Free energy of a sixteen-vertex model on the square lattice

Each edge of the infinite square lattice is empty (0) or carries a bond (1). A vertex has Boltzmann weight 1 with no bond or two bonds in line; 2 with one bond; 3 with four bonds; and is otherwise forbidden. Bound κ = lim Z^(1/N), where Z sums these weights on a rectangle of N vertices, with the outgoing edges free. The free energy per vertex is −kT ln κ.

Bounds are rounded outwards (lower ones down, upper ones up). Gaps and percentages come from the printed numbers.

Let λₙ and μₙ be the growth factors of Z per row on an open strip and on a cylinder, with rows of n vertices. Building Z column by column instead uses a matrix S that is symmetric, because the weights are mirror symmetric. Rayleigh's principle for S, with half of a strip as trial vector, gives κ^(n−m) ≥ λₙ/λₘ for even m < n, and tr Sⁿ gives κⁿ ≤ μₙ for even n (Calkin–Wilf).

Each growth factor is the top eigenvalue of a transfer matrix T, in which a row stands for the n edges that lead to the next. Rows equivalent under spatial symmetry form one class. Entry (i, j) sums the weights of all rows of class j that can follow one of class i. Rows that are forbidden, or that nothing can follow, are left out.

With no vertices a row is one free edge, so λ₀ = 2.
Strip of 1, on 0, 1: T = [6 2; 2 4], so λ₁ = 5 + √5 ≈ 7.2361.
Strip of 2, on 00, 01, 11: T = [18 12 4; 6 16 2; 4 4 10] has the characteristic factor x² − 36x + 244, so λ₂ = 18 + 4√5 ≈ 26.944.
Cylinder of 2, joined both ways round, on 00, 01, 11: T = [10 4 4; 2 8 2; 4 4 10], so μ₂ = 16.
Strip of 3, on 000, 001, 010, 011, 101, 111: T = [54 36 18 24 4 8; 18 40 12 14 14 4; 18 24 36 12 8 4; 12 14 6 34 4 2; 4 28 8 8 22 2; 8 8 4 4 2 28] maps (8, 5, 5, 3, 3, 2) to (802, 496, 512, 314, 306, 198), so 198/2 ≤ λ₃ ≤ 314/3. Numerically, λ₃ ≈ 100.83.
Cylinder of 3, on 000, 001, 011, 111: T = [26 30 12 8; 10 28 12 4; 4 12 18 2; 8 12 6 28] maps (57, 36, 20, 38) to (3106, 1970, 1096, 2072), so 3106/57 ≤ μ₃ ≤ 1096/20. Numerically, μ₃ ≈ 54.626.
Strip of 4, on 0000, 0001, 0010, 0011, 0101, 0110, 0111, 1001, 1011, 1111: T = [162 108 108 72 24 36 48 20 16 16; 54 128 48 26 50 24 28 34 32 8; 54 48 144 42 66 18 24 8 20 8; 36 26 42 106 16 12 14 4 46 4; 12 50 66 16 82 12 14 28 22 4; 36 48 36 24 24 90 12 16 16 4; 24 28 24 14 14 6 88 8 8 2; 20 68 16 8 56 16 16 74 28 4; 8 32 20 46 22 8 8 14 56 2; 16 16 16 8 8 4 4 4 4 82] maps (50, 31, 32, 20, 20, 21, 13, 19, 12, 8) to (18904, 11686, 12102, 7484, 7484, 7974, 4930, 7218, 4618, 3044), so 7484/20 ≤ λ₄ ≤ 4618/12. Numerically, λ₄ ≈ 377.65.
Cylinder of 4, on 0000, 0001, 0011, 0101, 0111, 1111: T = [82 104 80 8 32 16; 26 96 36 34 28 8; 20 36 74 8 20 4; 4 68 16 50 20 4; 8 28 20 10 40 2; 16 32 16 8 8 82] maps (12, 8, 5, 5, 3, 5) to (2432, 1554, 1018, 1002, 600, 1002), so 1554/8 ≤ μ₄ ≤ 1018/5. Numerically, μ₄ ≈ 198.96.

Each eigenvalue lies between a Rayleigh quotient and the largest ratio (Tv)ᵢ/vᵢ of a positive vector (Collatz–Wielandt), and what follows uses those enclosures unrounded, or the exact values. The table skips some odd n, takes the best m, and gives the least gap so far in ln κ over the estimated entropy, Δ ≈ 0.768 per vertex.
n | m | κ ≥ | κ ≤ | gap/Δ | time
1 | 0 | 3.6180 | – | – | <0.01 s
2 | 0 | 3.6704 | 4.0000 | 11% | <0.01 s
3 | 2 | 3.7420 | – | 8.7% | <0.01 s
4 | 2 | 3.7437 | 3.7558 | 0.42% | <0.01 s
5 | 4 | 3.7463 | – | 0.33% | <0.01 s
6 | 4 | 3.74641 | 3.74700 | 0.021% | <0.01 s
8 | 6 | 3.746566 | 3.746603 | 0.0013% | <0.01 s
10 | 8 | 3.7465780 | 3.7465807 | 9.4×10⁻⁵% | <0.01 s
12 | 10 | 3.74657899 | 3.74657919 | 7.0×10⁻⁶% | 0.03 s
14 | 12 | 3.746579074 | 3.746579091 | 5.9×10⁻⁷% | 0.1 s

In ln κ, the row n = 4 lies 0.10% of Δ below the best lower bound and 0.32% above the best upper one, whereas the naive λ₄^(1/4) = 4.408 lies 21% above the upper.

Altogether 1.3208431766 ≤ ln κ ≤ 1.3208431813. Averaging each vertex weight independently, like Pauling, gives κ ≈ 4 × 14/16 = 3.5000, whose logarithm lies 8.9% of Δ below the lower bound.